A Jastrow factor for the transverse-field Ising model on an infinite decorated chain of four sites per cell

Each site has a spin ½ with Pauli matrices X, Y, Z, and a string is a product of these. H is the sum of h over all shifts of the site numbers by multiples of 4. Enclose the ground-state energy per cell, e₀, for
  (a) h = −Z₁Z₄ − 2Z₁Z₆ − 2Z₂Z₃ − Z₃Z₄ − Z₄Z₇ − 2X₁ − 3X₂ − 3X₃ − 3X₄
  (b) h = 2Z₁Z₄ + 2Z₁Z₆ + 2Z₂Z₃ + 2Z₃Z₄ + 2Z₄Z₇ − X₁ − X₂ − X₃ − X₄

Bounds are rounded outwards (lower ones down, upper ones up). Percentages come from the rounded numbers as printed.

(a) Call a bond broken if its ZZ term is positive, and let ψ be the product of a factor x for each broken bond. No off-diagonal element of H is positive, so the least value of Hψ/ψ is a lower bound (Barta). Flipping a spin multiplies ψ by x for each of its bonds that breaks, and by 1/x for each that heals. Divide the size of each ZZ coupling into shares for its first and second site. Then Hψ/ψ is a sum over sites of a field term, the coefficient of X times those factors, and a bond term, the shares of the broken bonds minus those of the others. Each site can be minimized separately. Take
bond | x | shares of its two sites
1–4 | 3/4 | 1/2, 1/2
1–6 | 3/4 | 3/4, 5/4
2–3 | 3/4 | 3/4, 5/4
3–4 | 6/7 | 1/2, 1/2
4–7 | 6/7 | 3/4, 1/4
Each line names a site's bonds, up to shifts, and gives its field term plus its bond term for every pattern, in binary order with 1 for broken (00, 01, 10, 11 for two bonds):
  site 1 (1–4, 1–6), x = (3/4, 3/4), shares (1/2, 3/4): −9/8 − 5/4, −2 + 1/4, −2 − 1/4, −32/9 + 5/4; least −19/8
  site 2 (1–6, 2–3), x = (3/4, 3/4), shares (5/4, 3/4): −27/16 − 2, −3 − 1/2, −3 + 1/2, −16/3 + 2; least −59/16
  site 3 (4–7, 2–3, 3–4), x = (6/7, 3/4, 6/7), shares (1/4, 5/4, 1/2): −81/49 − 2, −9/4 − 1, −144/49 + 1/2, −4 + 3/2, −9/4 − 3/2, −49/16 − 1/2, −4 + 1, −49/9 + 2; least −15/4
  site 4 (1–4, 3–4, 4–7), x = (3/4, 6/7, 6/7), shares (1/2, 1/2, 3/4): −81/49 − 7/4, −9/4 − 1/4, −9/4 − 3/4, −49/16 + 3/4, −144/49 − 3/4, −4 + 3/4, −4 + 1/4, −49/9 + 7/4; least −15/4
So e₀ ≥ −19/8 − 59/16 − 15/4 − 15/4 = −217/16 = −13.5625.

For an upper bound, start from the state with X₁ = X₂ = X₃ = X₄ = 1, repeated every four sites. With c = cos θ and s = sin θ, U = exp(iθG/2) has U†PU = cP + i·sPG if P anticommutes with G. Apply U, with all its repeats, in turn for
  G = Y₁Z₆, c₁ = 12/13, s₁ = 5/13
  G = Z₂Y₃, c₂ = 12/13, s₂ = 5/13
  G = Z₁Y₄, c₃ = 40/41, s₃ = 9/41
Only products of the fixed strings have nonzero means in the starting state, so ⟨Z₁Z₄⟩ = s₃ = 9/41, ⟨Z₁Z₆⟩ = s₁ = 5/13, ⟨Z₂Z₃⟩ = s₂ = 5/13, ⟨Z₃Z₄⟩ = 0, ⟨Z₄Z₇⟩ = s₁s₂s₃ = 225/6929, ⟨X₁⟩ = c₁c₃ = 480/533, ⟨X₂⟩ = c₁c₂ = 144/169, ⟨X₃⟩ = c₂ = 12/13, ⟨X₄⟩ = c₃ = 40/41. This gives ⟨h⟩ = −9/41 − 2·(5/13) − 2·(5/13) − 225/6929 − 2·(480/533) − 3·(144/169) − 3·(12/13) − 3·(40/41) ≤ −11.8438.

Hence −13.5625 ≤ e₀ ≤ −11.8438, a gap of 15% of the trial energy's depth below the spectrum's mean (at 0). A ring of 12 sites gives −12.082 (uncertified).

(b) Take
bond | x | shares of its two sites
1–4 | 1/2 | 5/4, 3/4
1–6 | 2/5 | 1, 1
2–3 | 1/2 | 5/4, 3/4
3–4 | 3/5 | 1, 1
4–7 | 3/5 | 1, 1
The site terms are
  site 1 (1–4, 1–6), x = (1/2, 2/5), shares (5/4, 1): −1/5 − 9/4, −5/4 − 1/4, −4/5 + 1/4, −5 + 9/4; least −11/4
  site 2 (1–6, 2–3), x = (2/5, 1/2), shares (1, 5/4): −1/5 − 9/4, −4/5 + 1/4, −5/4 − 1/4, −5 + 9/4; least −11/4
  site 3 (4–7, 2–3, 3–4), x = (3/5, 1/2, 3/5), shares (1, 3/4, 1): −9/50 − 11/4, −1/2 − 3/4, −18/25 − 5/4, −2 + 3/4, −1/2 − 3/4, −25/18 + 5/4, −2 + 3/4, −50/9 + 11/4; least −293/100
  site 4 (1–4, 3–4, 4–7), x = (1/2, 3/5, 3/5), shares (3/4, 1, 1): −9/50 − 11/4, −1/2 − 3/4, −1/2 − 3/4, −25/18 + 5/4, −18/25 − 5/4, −2 + 3/4, −2 + 3/4, −50/9 + 11/4; least −293/100
So e₀ ≥ −11/4 − 11/4 − 293/100 − 293/100 = −11.36.

For an upper bound, take these blocks side by side (unnormalized, with Z = 1 on ↑), repeated every four sites:
  |↑↑⟩ + 7|↑↓⟩ + |↓↓⟩ on sites 1 and 6, with ⟨X₁⟩ = ⟨X₆⟩ = 14/51, ⟨Z₁⟩ = 49/51, ⟨Z₆⟩ = −49/51, ⟨Z₁Z₆⟩ = −47/51
  |↑↑⟩ + 7|↑↓⟩ + |↓↓⟩ on sites 3 and 4, with ⟨X₃⟩ = ⟨X₄⟩ = 14/51, ⟨Z₃⟩ = 49/51, ⟨Z₄⟩ = −49/51, ⟨Z₃Z₄⟩ = −47/51
A term's mean is the product of its parts' means in the blocks. This gives ⟨h⟩ = 2·(49/51)·(−49/51) + 2·(−47/51) + 2·(−49/51)·(49/51) + 2·(−47/51) + 2·(−49/51)·(49/51) − 14/51 − 14/51 − 14/51 − 14/51 = −8950/867 ≤ −10.3229.

Hence −11.36 ≤ e₀ ≤ −10.3229, a gap of 10% of the trial energy's depth below the spectrum's mean (at 0). A ring of 12 sites gives −10.420.